The valence s population of Si in BSi⁺ from energy bounds alone

BSi⁺ has a bond of 2.52 Å, with z pointing from B to Si. Ĥ is the Coulomb Hamiltonian of 6 electrons (12 more are frozen) in 8 orbitals: 5σ² 6σ² 7σ² of Hartree–Fock (RHF) in cc-pVTZ, and the 5 virtual combinations closest to the STO-3G space. Its rounded integrals define a finite-basis problem, not the continuum one. Energies are in mEh, with totals counted from E(RHF) = −313.128 Eh. The Fock levels are 5σ −858 (72% on Si), 6σ −708 (62% on B), 7σ −502 (52% on Si), 2π −153 (90% on Si), 3π −49 (90% on B) and 8σ 10 (61% on B). Percentages are uncertified weights of orbitals on atoms and, below, of vectors in excitations i → a of the RHF determinant (only the largest are listed).

ψ is the lowest of 328 ¹A₁ states (in C₂v), and A is the valence s population of Si, the number of electrons in that atomic orbital. Operators are projected on these states. Atomic orbitals are the valence STO-3G functions, projected on the active orbitals and Löwdin-orthogonalized. Enclose ⟨A⟩ in ψ from the concavity of the lowest energy of Ĥ + λA, using a sharp floor under the second level and these trial states, found anew at each λ in fixed orbitals: configuration interaction truncated by excitation rank. Bounds are rounded outwards. Widths are taken from the printed bounds; other table entries, intermediate steps and diagnostics use unrounded values.

As exceptions, the worked example's bounds on ⟨A⟩, its δ and each λ* come from the printed numbers. The Ritz bound U is rounded up, and Temple's L down.

Shell by shell, RHF gives 2×0.6849 (5σ) + 2×0.2756 (6σ) + 2×0.0106 (7σ) ≈ 1.942. A's spectrum lies between A₋ = 0 and A₊ = 2. With ψ as a trial state, the lowest ¹A₁ level of Ĥ + λ(A − 1.94) obeys E₀(λ) ≤ E₀(0) + λ(⟨A⟩ − 1.94). So ⟨A⟩ is enclosed by a Ritz bound U ≥ E₀(0) and Temple's L = E − σ²/(β − E) ≤ E₀(±λ), where E and σ are a trial state's mean energy and spread. β is the second level (at λ = 0, 48% 7σ² → 2π 3π) rounded down, and is proved by an untimed Cholesky factorization after lifting the lowest state. λ is in mEh.

CISDTQ (253 functions) has U = −82.58. At λ = 100, L = −90.860 − 17.138²/(10 + 90.860) ≈ −93.78, so ⟨A⟩ ≥ 1.94 + (−93.78 + 82.58)/100 ≈ 1.828. At λ = −100, L = −79.065 − 13.383²/(25 + 79.065) ≈ −80.79, so ⟨A⟩ ≤ 1.94 + (−82.58 + 80.79)/100 ≈ 1.923.
λ | E | σ | β | L | ⟨A⟩
−500 | −83.94 | 11.4 | 18 | −85.22 | ≤ 1.946
−200 | −78.25 | 12.5 | 25 | −79.77 | ≤ 1.926
−100 | −79.07 | 13.4 | 25 | −80.79 | ≤ 1.923
−50 | −80.40 | 14.0 | 23 | −82.30 | ≤ 1.935
0 | −82.59 | 14.8 | 21 | −84.71 | –
50 | −85.93 | 15.8 | 17 | −88.37 | ≥ 1.824
100 | −90.86 | 17.1 | 10 | −93.78 | ≥ 1.828
200 | −108.50 | 21.4 | −19 | −113.61 | ≥ 1.784
500 | −381.94 | 49.8 | −384 | none | –

Summed over excited states, the uncertified curvature −E₀″(0) is χ = 2×0.108²/514 (25% 5σ 7σ → 2π²) + 2×0.0899²/571 (42% 5σ → 8σ) + 2×0.163²/717 (14% 5σ 6σ → 2π²) + 2×0.116²/771 (16% 6σ 7σ² → 2π 3π 8σ) + … ≈ 0.000458. If the uncertainty δ = U − L(0) = 2.13 and χ stayed constant, ±λ would give a width of 2δ/λ + χλ, which is least, 0.088, at λ* = √(4.26/0.000458) ≈ 96. Of the actual 0.095, rounding aside, about 51% comes from curvature, 47% from the errors of L and the rest from the error of U.

For each trial space, trying round λ in a range set by λ*, the excitation gap and A's spread, and with the width in units of 0.0569, the distance from RHF's 1.9423 to the uncertified true 1.8854:
trial | dimension | ms each | δ | λ* | best λ tried | lower | upper | width
RHF | 1 | <0.1 | 2700 | 3400 | 100, −500 | A₋ | A₊ | 35
CISD | 52 | 0.5 | 73 | 560 | 200, −500 | 1.15 | A₊ | 15
CISDT | 118 | 0.9 | 69 | 550 | 200, −500 | 1.21 | A₊ | 14
CISDTQ | 253 | 4 | 2.1 | 96 | ±100 | 1.828 | 1.923 | 1.7
CISDTQ5 | 310 | 7 | 2.0 | 93 | ±100 | 1.829 | 1.921 | 1.6

The RHF value, 1.9423, is first excluded by CISDTQ, and CISDTQ5 proves that correlation in this space lowers ⟨A⟩ by 0.021 to 0.114. Of the uncertified shift, −0.0569, changes of occupation (chiefly 5σ −0.059, 6σ −0.103, 7σ −0.088, 2π +0.084 and 3π +0.111) supply −0.0681. The other 0.0112 is off-diagonal, A_pq times the density matrix, with its largest terms from 6σ–8σ (2×0.0891×0.0462 ≈ 0.0082), 5σ–6σ (2×0.434×0.00490 ≈ 0.0043) and 6σ–7σ (2×0.0542×0.0328 ≈ 0.0036).

Varying B–Si, with new orbitals, CISDTQ5 gives:
B–Si | RHF value | β − U | δ | λ | lower | upper
2.20 Å | 1.897 | 78 | 2.3 | ±100 | 1.77 | 1.89
2.52 Å | 1.942 | 104 | 2.0 | ±100 | 1.829 | 1.921
2.90 Å | 1.971 | 112 | 2.1 | ±100 | 1.857 | 1.945
3.40 Å | 1.989 | 106 | 2.2 | 100, −200 | 1.872 | 1.959
4.00 Å | 1.996 | 93 | 2.2 | 100, −200 | 1.881 | 1.964